Heat-bath dynamics of the Blume–Emery–Griffiths chain

Each site of an infinite chain has a spin +, 0 or −. There may be no bond +− or −+. A configuration's weight has a factor 2 for each bond ++ or −−, 2 for each spin 0 and 2 for each spin +. At rate 1 each site is redrawn given all the others. Bound the generator's gap Δ in equilibrium.

All bounds are rounded outwards (lower ones down, upper ones up). The percentage width comes from the printed bounds, as does the percentage after “at least”, which is rounded down.

Minus the generator is H = Σhᵢ, with projectors hᵢ = 1 − (conditional average over site i). In each context, with a dot for that site, the odds of +:0:− are
4:1:0 in +·+
2:1:0 in +·0 0·+
2:2:1 in 0·0
0:1:1 in 0·− −·0
0:1:2 in −·−
Elsewhere its value is forced.
The moves connect all fillings of 2 or more sites, so only constants are invariant.

Path coupling gives Δ ≥ κ if a one-site difference between two copies always heals faster, by κ, than it spreads. The same update rule extends to forbidden configurations, so the copies may pass through those. The difference heals at rate 1, and spreads at the total variation by which it shifts a neighbour's law. When the site beyond is +, 0, −, that is:
difference | either side | worst total
+/0 | 2/15, 4/15, 1/2 | 1
+/− | 4/5, 2/3, 2/3 | 8/5
0/− | 2/3, 2/5, 1/6 | 4/3
So κ = 1 − 8/5 = −3/5, which fails.

On 2 free sites (in parentheses) between fixed ones, the slowest blocks of H are
+(++,+0,0+,00,0−)0 (and 1 more with this spectrum): [[8,−5,−3,0,0], [−10,15,0,−5,0], [−12,0,21,−6,−3], [0,−10,−6,19,−3], [0,0,−6,−6,12]]/15, characteristic polynomial x(x − 1)(x − 2)(225x² − 450x + 187), eigenvalues 0, (15 − √38)/15, 1, (15 + √38)/15, 2
+(+0,00,0−)− (and 1 more with this spectrum): [[2,−2,0], [−4,7,−3], [0,−3,3]]/6, characteristic polynomial x(3x² − 6x + 2), eigenvalues 0, (3 − √3)/3, (3 + √3)/3
0(++,+0,0+,00,0−,−0,−−)0: [[20,−10,−10,0,0,0,0], [−20,38,0,−12,0,−6,0], [−20,0,38,−12,−6,0,0], [0,−12,−12,36,−6,−6,0], [0,0,−12,−12,39,0,−15], [0,−12,0,−12,0,39,−15], [0,0,0,0,−15,−15,30]]/30, eigenvalues 0, 13/30, 1 (×2), 47/30, 2 (×2)
0(+0,00,0−,−0,−−)− (and 1 more with this spectrum): [[18,−12,0,−6,0], [−12,33,−15,−6,0], [0,−15,30,0,−15], [−12,−12,0,44,−20], [0,0,−15,−10,25]]/30, eigenvalues 0, 1/2, 1, 3/2, 2

A short certificate, checked exactly, is M = 0.5{h₁,h₂} + 0.5{h₂,h₃} + {h₁,h₃} + ΣᵢΣ_P aᵢ(P) Pᵢ ≥ 0, where h = ΣP, with one projector P for each context:
context | a₁, a₂, a₃ | 1 − Σa
+·+ | 0.1, 0.7, 0.14 | 0.06
+·0 | 0.25, 0.6, 0.09 | 0.06
0·+ | 0.1, 0.6, 0.24 | 0.06
0·0 | 0.32, 0.3, 0.32 | 0.06
0·− | 0.03, 0.54, 0.37 | 0.06
−·0 | 0.4, 0.55, −0.01 | 0.06
−·− | 0, 0.85, 0.09 | 0.06
The anticommutators have total weight 1 at each distance up to 2, as in H², and farther terms commute and have products ≥ 0. So the translates of M add up to at most H² − 0.06H, and Δ ≥ 0.06.

The transfer matrix on +, 0, − is [[4,2,0], [2,2,1], [0,2,2]]. From x(x² − 8x + 14) = 0 its top eigenvalue is 4 + √2, with left vector (1, 0.7071, 0.2071) and right (1, 0.7071, 0.4142). Unrounded, these give P(++) = 0.466, P(+0) = 0.165, P(0+) = 0.165, P(00) = 0.116, P(0−) = 0.034, P(−0) = 0.034, P(−−) = 0.020.

Upper bounds. A test function Σₓe^(ikx)uₓ gives Δ ≤ f/S, its Dirichlet form over its variance, per site. Below, [w] is 1 where the string w occurs and 0 elsewhere. For u = spin at k = 0, f sums probability × rate × |change|² over one direction of each move that contributes: +(0→+)+ 0.0860 × 4/5 × 1; +(0→+)0 0.0608 × 2/3 × 1; 0(0→+)+ 0.0608 × 2/3 × 1; 0(0→+)0 0.0430 × 2/5 × 1; 0(−→+)0 0.0215 × 2/5 × 4; 0(−→0)0 0.0215 × 2/5 × 1; 0(−→0)− 0.0126 × 1/2 × 1; −(−→0)0 0.0126 × 1/2 × 1; −(−→0)− 0.00738 × 1/3 × 1. S is the Fourier sum of the covariances at all distances, and both come from unrounded values. The best few distinct bounds from each length of string, with k the best multiple of π/2 or π/3 for each u:
u | mean | covariance at distance 0, 1, … | k | S | f | Δ ≤
spin | 0.577 | 0.352, 0.154, 0.0733 | 0 | 0.940 | 0.225 | 0.240
[+] | 0.631 | 0.233, 0.0682, 0.0326 | 0 | 0.4941 | 0.1758 | 0.356
[−] | 0.0541 | 0.0512, 0.0171, 0.00815 | 0 | 0.11647 | 0.032272 | 0.278
[+] − [0] | 0.315 | 0.846, 0.154, 0.0733 | 0 | 1.434 | 0.7010 | 0.489
[++] | 0.466 | 0.249, 0.127, 0.0372 | 0 | 0.6457 | 0.3565 | 0.553
[−−] | 0.0200 | 0.0196, 0.00698, 0.00233 | 0 | 0.04246 | 0.02244 | 0.529
[+++] | 0.344 | 0.226, 0.136, 0.0694 | 0 | 0.7140 | 0.5091 | 0.714
[0−−] | 0.0126 | 0.0124, −0.000159, −0.000159 | 0 | 0.01242 | 0.009261 | 0.746
Optimizing u on 2, 3, 4, 5, 6 sites (4, 10, 24, 58, 140 parameters, 0.2 s) gives Δ ≤ 0.203, 0.190, 0.188, 0.187, 0.187 at k = 0.

Lower bounds. Let εₘ be the least nonzero level of m consecutive terms with the worst fixed boundary. Terms more than 1 apart commute, so their products are ≥ 0, and ‖h‖ ≤ 1. Squaring the block and adding its translates, as Knabe did, then gives Δ ≥ (mεₘ − 1)/(m − 1). Gosset and Mozgunov's weights j(m + 1 − j) on the terms give (28/27)(ε₆ − 3/28) at m = 6. More flexibly, a semidefinite program makes Σᵢⱼhᵢhⱼ/(m − |i − j|) − γΣhᵢ/m + Y⊗1 − 1⊗Y ≥ 0 on the block, where Y acts on the excited states of m − 1 terms, within each class of strings that they connect. Over all translates Y cancels and only distant products are missing, so H² ≥ γH and Δ ≥ γ.
m | largest matrix | εₘ ≥ | that boundary | Knabe | Gosset–Mozgunov | unknowns in Y | γ | seconds
2 | 7 | 0.4226 | +…− | none | none | 9 | fails (≈ −0.14) | 0.03
3 | 17 | 0.3000 | 0…0 | none | none | 79 | 0.0998 | 0.08
4 | 41 | 0.2442 | 0…− | none | 0.0526 | 528 | 0.151 | 0.3
5 | 99 | 0.2144 | 0…− | 0.018 | 0.0782 | 3244 | 0.172 | 8
6 | 239 | 0.1916 | −…− | 0.0299 | 0.0875 | – | not run | 0.1

What mattered at m = 4. Each version of that inequality is limited by a worst block state (uncertified), whose products at distance 0, 1, … add up to about the best γ, in units of its energy. With Y = 0 it has 14, 36, 36, 14% of its energy on successive terms (averaged over degenerate states), whereas Y forces equal shares.
version | % of its energy in the leading contexts | products by distance | γ
Y = 0 | 0·0: 44.2, 0·−: 12.3, −·0: 12.3, +·0: 10.2, the rest: 21.0 | 1.0000, −1.0208, 0.0232, 0.0006 | 0.00303
no products beyond distance 1 | 0·0: 49, 0·−: 12, −·0: 12, +·0: 9, the rest: 18 | 1.0000, −0.9763 | 0.0236
full | 0·0: 45, 0·−: 12, −·0: 12, +·0: 10, the rest: 21 | 1.000, −0.888, 0.031, 0.008 | 0.151

So 0.172 ≤ Δ ≤ 0.187, a width of 8.0% of the upper bound. The level ε₆ exceeds Δ by at least 2.4%.